Two-sided bounds on the ionization energies of GeF₂

GeF₂ lies in the yz plane, with z pointing from Ge along the bisector of its two equal bonds. It has Ge–F = 1.76 Å and ∠FGeF = 97°. Ĥ is the Coulomb Hamiltonian of 14 electrons (36 more are frozen) in 10 orbitals: 10a₁² 6b₂² 11a₁² 4b₁² 2a₂² 7b₂² 12a₁² of Hartree–Fock (RHF) in cc-pVDZ, and the 3 virtual combinations closest to the STO-3G space. Its rounded integrals define a finite-basis problem, not the continuum one. Energies are in eV, with totals counted from E(RHF) = −2274.289 Eh. The Fock levels are 10a₁ −20.39 (66% on F), 6b₂ −17.73 (87% on F), 11a₁ −17.43 (93% on F), 4b₁ −17.16 (91% on F), 2a₂ −16.52 (100% on F), 7b₂ −16.23 (100% on F), 12a₁ −11.78 (75% on Ge), 5b₁ 2.43 (91% on Ge), 8b₂ 7.76 (82% on Ge) and 13a₁ 9.32 (75% on Ge). Percentages are uncertified weights of orbitals on sets of like atoms and, below, of vectors in excitations i → a of the RHF determinant (only the largest are listed).

ψ is the lowest of 1294 ¹A₁ states (in C₂v). Bound the vertical ionization energies I₁ ≤ I₂ ≤ …, counted within each symmetry, to ²A₁, ²B₂ and ²A₂ states of GeF₂⁺ in the same orbitals, with trial spaces of up to n + 1 holes and n particles (1h, 2h1p, …) and sharp floors under higher levels. Bounds are rounded outwards. Widths are taken from the printed bounds; other table entries, intermediate steps and diagnostics use unrounded values.

As exceptions, the intervals for I + ε and comparisons between bounds come from the printed numbers. In the tables, the Ritz value θ₁ is an upper bound, and so is rounded up.

A converged Temple bound fixes ψ's energy at −1.3174. Counted from there, Ritz values θ_j are upper bounds on I_j. Let W be the Gram matrix of their residuals, with W₁₁ = σ₁². Let β_m be level m + 1, rounded down after an untimed diagonalization and proved by a Cholesky factorization, so that I_(m+1) ≥ β_m. If θ_m < β_m, the eigenvalues of the m×m matrix θ_j δ_jk − W_jk/√((β_m − θ_j)(β_m − θ_k)) are lower bounds on I₁ to I_m (Lehmann; Temple for m = 1).

²A₁ has 3498 states, beginning with 92% 12a₁ hole, 83% 11a₁ hole, 71% 10a₁ hole and 69% 4b₁ 12a₁ → 5b₁, and β₁ = 15.10, β₂ = 18.23 and β₃ = 20.04. The bare 12a₁ hole has θ = 11.780 + 1.317, and 37% of its variance is from 2h1p terms; its largest part is 5.4% 6b₂ 4b₁ 12a₁ → 5b₁ 8b₂. At 3h2p, θ₁ = 11.398, θ₂ = 15.281, W₁₁ = 5.437, W₂₂ = 9.562 and |W₁₂| = 0.5846. Temple gives I₁ ≥ 11.398 − 5.437/(15.10 − 11.398) ≈ 9.92. For m = 2 the diagonal is 11.398 − 5.437/6.832 = 10.60 and 15.281 − 9.562/2.949 = 12.04, and the coupling 0.5846/√(6.832×2.949) = 0.130, so I₁ ≥ 10.59 and I₂ ≥ 12.05.
space | size | ms | θ₁ | σ₁ | I₁ ≥ (m = 1) | I₁ ≥ (m = 2) | I₁ ≥ (m = 3) | I₂ without β₁ | I₃ without β₂
1h | 3 | 32 | 13.10 | 7.12 | −12.23 | – | – | ≤ 18.75 | ≤ 21.71
2h1p | 42 | 34 | 12.39 | 6.33 | −2.35 | −3.67 | −59.64 | [6.02, 16.33] | [7.33, 19.55]
3h2p | 325 | 44 | 11.40 | 2.33 | 9.92 | 10.59 | 10.76 | [12.29, 15.29] | [13.36, 18.45]
4h3p | 1202 | 250 | 11.326 | 0.913 | 11.104 | 11.204 | 11.229 | [14.85, 15.13] | [17.42, 18.26]
5h4p | 2482 | 3000 | 11.3143 | 0.220 | 11.3014 | 11.3072 | 11.3087 | [15.085, 15.103] | [18.192, 18.232]
6h5p | 3296 | 7900 | 11.3139 | 0.0279 | 11.3136 | 11.3137 | 11.3137 | [15.1009, 15.1014] | [18.2300, 18.2310]
At 3h2p, m = 3 is 2.3 times as tight as Temple.

²B₂ has 3488 states, beginning with 84% 7b₂ hole, 82% 6b₂ hole, 77% 2a₂ 12a₁ → 5b₁ and 56% 2a₂ 12a₁ → 5b₁, and β₁ = 15.75, β₂ = 19.17 and β₃ = 21.45. The bare 7b₂ hole has θ = 16.233 + 1.317, and 61% of its variance is from 2h1p terms; its largest part is 8.5% 11a₁ 7b₂ → 13a₁. At 3h2p, Temple gives I₁ ≥ 14.226 − 2.998²/(15.75 − 14.226) ≈ 8.32.
space | size | ms | θ₁ | σ₁ | I₁ ≥ (m = 1) | I₁ ≥ (m = 2) | I₁ ≥ (m = 3) | I₂ without β₁
1h | 2 | 21 | 17.56 | 10.1 | – | −680 | – | [−45.08, 19.05]
2h1p | 41 | 32 | 15.20 | 5.96 | −48.48 | 0.95 | – | [6.27, 16.94]
3h2p | 321 | 38 | 14.23 | 3.00 | 8.32 | 12.40 | 8.53 | [13.50, 15.92]
4h3p | 1198 | 240 | 14.09 | 1.08 | 13.38 | 13.85 | 13.92 | [15.58, 15.78]
5h4p | 2472 | 2700 | 14.066 | 0.282 | 14.018 | 14.049 | 14.054 | [15.750, 15.761]
6h5p | 3286 | 6500 | 14.0648 | 0.0396 | 14.0638 | 14.0644 | 14.0645 | [15.7593, 15.7596]
At 2h1p, m = 2 is 4.5 times as tight as Temple.

²A₂ has 3432 states, beginning with 85% 2a₂ hole, 85% 7b₂ 12a₁ → 5b₁, 83% 6b₂ 12a₁ → 5b₁ and 72% 7b₂ 12a₁ → 5b₁, and β₁ = 18.56, β₂ = 20.60 and β₃ = 21.42. The bare 2a₂ hole has θ = 16.518 + 1.317, and 60% of its variance is from 2h1p terms; its largest part is 11% 4b₁ 7b₂ → 13a₁. At 2h1p, Temple gives I₁ ≥ 15.507 − 5.995²/(18.56 − 15.507) ≈ 3.73.
space | size | ms | θ₁ | σ₁ | I₁ ≥ (m = 1) | I₁ ≥ (m = 2) | I₁ ≥ (m = 3)
1h | 1 | 9 | 17.84 | 10.0 | −121 | – | –
2h1p | 35 | 26 | 15.51 | 6.00 | 3.73 | – | –
3h2p | 310 | 31 | 14.52 | 3.08 | 12.17 | 6.99 | −29.55
4h3p | 1178 | 190 | 14.37 | 1.09 | 14.07 | 14.17 | 14.19
5h4p | 2442 | 1700 | 14.346 | 0.287 | 14.326 | 14.332 | 14.333
6h5p | 3242 | 4200 | 14.3448 | 0.0409 | 14.3443 | 14.3444 | 14.3445
At 4h3p, m = 3 is 1.7 times as tight as Temple. At 3h2p, m = 3 is 19 times looser than Temple.

The best bounds, including those from β, compare with Koopmans' theorem (ε is the Fock level, as rounded) as follows, for the distinct tabulated levels enclosed to within 2 eV:
state | largest part | I | width/I | Koopmans' −ε | I + ε
1 ²A₁ | 92% 12a₁ hole | [11.3137, 11.3139] | 0.0018% | 11.78 | [−0.4663, −0.4661]
1 ²B₂ | 84% 7b₂ hole | [14.0645, 14.0648] | 0.0021% | 16.23 | [−2.1655, −2.1652]
1 ²A₂ | 85% 2a₂ hole | [14.3445, 14.3448] | 0.0021% | 16.52 | [−2.1755, −2.1752]
2 ²A₁ | 83% 11a₁ hole | [15.1009, 15.1014] | 0.0033% | 17.43 | [−2.3291, −2.3286]
2 ²B₂ | 82% 6b₂ hole | [15.7593, 15.7596] | 0.0019% | 17.73 | [−1.9707, −1.9704]
3 ²A₁ | 71% 10a₁ hole | [18.2300, 18.2310] | 0.0055% | 20.39 | [−2.1600, −2.1590]